Temple's bound with a proved gap for an 11-site piece of the triangular lattice in the Hubbard model

The sites, with one orbital each, lie on a triangular grid:

         1
   2   3   4   5
 6   7       8   9
      10  11

The 16 nearest-neighbour bonds are 2–3–4–5, 6–7, 8–9, 10–11, 1–3, 1–4, 2–6, 2–7, 3–7, 4–8, 5–8, 5–9, 7–10 and 8–11. The Hamiltonian is H = −t Σ hᵢⱼ + U Σ nᵢ↑nᵢ↓, where hᵢⱼ = Σσ (c†ᵢσ cⱼσ + h.c.) hops along a bond. Here t = 1 and U = 1.5, so energies are in units of t.

With seven electrons and total spin 1/2, this finite lattice model has 29,040 multiplets, with energies E₀ ≤ E₁ ≤ …. We bound E₀ from both sides, using only products of the Hamiltonian with vectors.

Bounds are rounded outwards: lower ones (including Temple's ρ) down, and upper ones (the mean energies) up. Differences and percentages come from the printed numbers.

Temple's inequality says that a state with mean energy m and variance σ² gives E₀ ≥ m − σ²/(ρ − m), provided that m < ρ ≤ E₁. It follows from ⟨(H − E₀)(H − ρ)⟩ ≥ 0. A Ritz value for E₁ is an upper bound, so it can't serve as ρ. But the repulsion is positive, so no level Eⱼ falls as U grows, and at U = 0 all are known. The one-electron levels are −3.1718, −2.5133, −1.5075, −0.9092, 0.2365, 0.4789, 0.6659, 1.2105, 1.5944, 1.7122 and 2.2036. Listing their occupations from the lowest up, the free doublets begin:

level | occupations | energy
E₀ | 2221 | −15.2944
E₁ | 2212 | −14.6961
E₂ | 22201 | −14.1487
E₃ | 222001 | −13.9063
E₄ | 2220001 | −13.7193
E₅ | 2122 | −13.6903
E₆–E₇ | 22111 | −13.5504
E₈–E₉ | 221101 | −13.3080

The free E₁ gives ρ = −14.697, but at U = 1.5 the best trial state has m = −13.873435, which is above it. So start from E₈ ≥ −13.309 and raise U in steps, with the start and the steps planned from the numerical low spectrum up to the final U. Eⱼ ≥ x means that at most j levels lie below x, so finding i of them in a window under x leaves at most j − i below the window, there and at all larger U. Residuals verify each value to 10⁻⁴ (1.4 s in all, without the planning).

U | known | eigenvalues found below that | conclusion
0.15 | E₈ ≥ −13.309 | −13.3698, −13.3789, −13.5228, −13.5572 | E₄ ≥ −13.558
0.3 | E₄ ≥ −13.558 | −13.5842 | E₃ ≥ −13.585
0.5 | E₃ ≥ −13.585 | −13.6257 | E₂ ≥ −13.626
1.05 | E₂ ≥ −13.626 | −13.6727 | E₁ ≥ −13.673

So ρ = −13.673 is valid at U = 1.5, whereas such a chain from E₄ or E₆ is estimated to end near −13.81 or −13.72. The trial states are Lanczos vectors grown from the free ground doublet, which has Σ⟨nᵢ↑nᵢ↓⟩ = 0.1004 + 2×0.0817 + 2×0.1275 + 2×0.0558 + 2×0.1230 + 2×0.1094 = 1.0952, and so m ≈ −15.2944 + 1.5×1.0952. The tridiagonal matrix begins with −13.65, −6.57, −4.55, −2.14, −2.02 on its diagonal and 1.19, 2.40, 4.60, 5.15 beside it. Lehmann's bound is Temple's for the vector of the same Krylov space that makes it highest. Widths are shares of the 0.222 that m gains in all.

Lanczos steps | m ≥ E₀ | σ² | ρ − m | Temple | width | Lehmann | width
0 | −13.651 | 1.42 | −0.022 | no bound | – | no bound | –
1 | −13.846 | 0.150 | 0.173 | −14.72 | 394% | −14.64 | 358%
2 | −13.8640 | 0.0432 | 0.1910 | −14.10 | 106% | −14.04 | 79%
3 | −13.868 | 0.0133 | 0.195 | −13.937 | 31% | −13.917 | 22%
4 | −13.870 | 0.00738 | 0.197 | −13.908 | 17% | −13.891 | 9.5%
6 | −13.8717 | 0.00454 | 0.1987 | −13.895 | 10% | −13.8787 | 3.2%
8 | −13.8729 | 0.00281 | 0.1999 | −13.887 | 6.4% | −13.8762 | 1.5%
10 | −13.8733 | 0.000448 | 0.2003 | −13.8756 | 1.0% | −13.8744 | 0.50%
12 | −13.873421 | 0.000080 | 0.200421 | −13.87383 | 0.18% | −13.87364 | 0.099%
15 | −13.873435 | 0.0000079 | 0.200435 | −13.873475 | 0.018% | −13.873456 | 0.0095%

Taking E₀ ≈ −13.873435, after two steps the upper bound is off by 0.0094 and Temple's by 0.23. The inequality allows the admixed states to sit at ρ, 0.200 above E₀, while their typical excitation energy σ²/(m − E₀) is 0.0432/0.0094 ≈ 4.6. The numerical E₁ ≈ −13.298 in place of ρ would narrow Temple's last bracket by a factor of 2.87. Temple's last bound is −13.873475, and Lehmann's best gives −13.873456 ≤ E₀ ≤ −13.873435. This doublet is nondegenerate, with the next at least 0.200435 higher.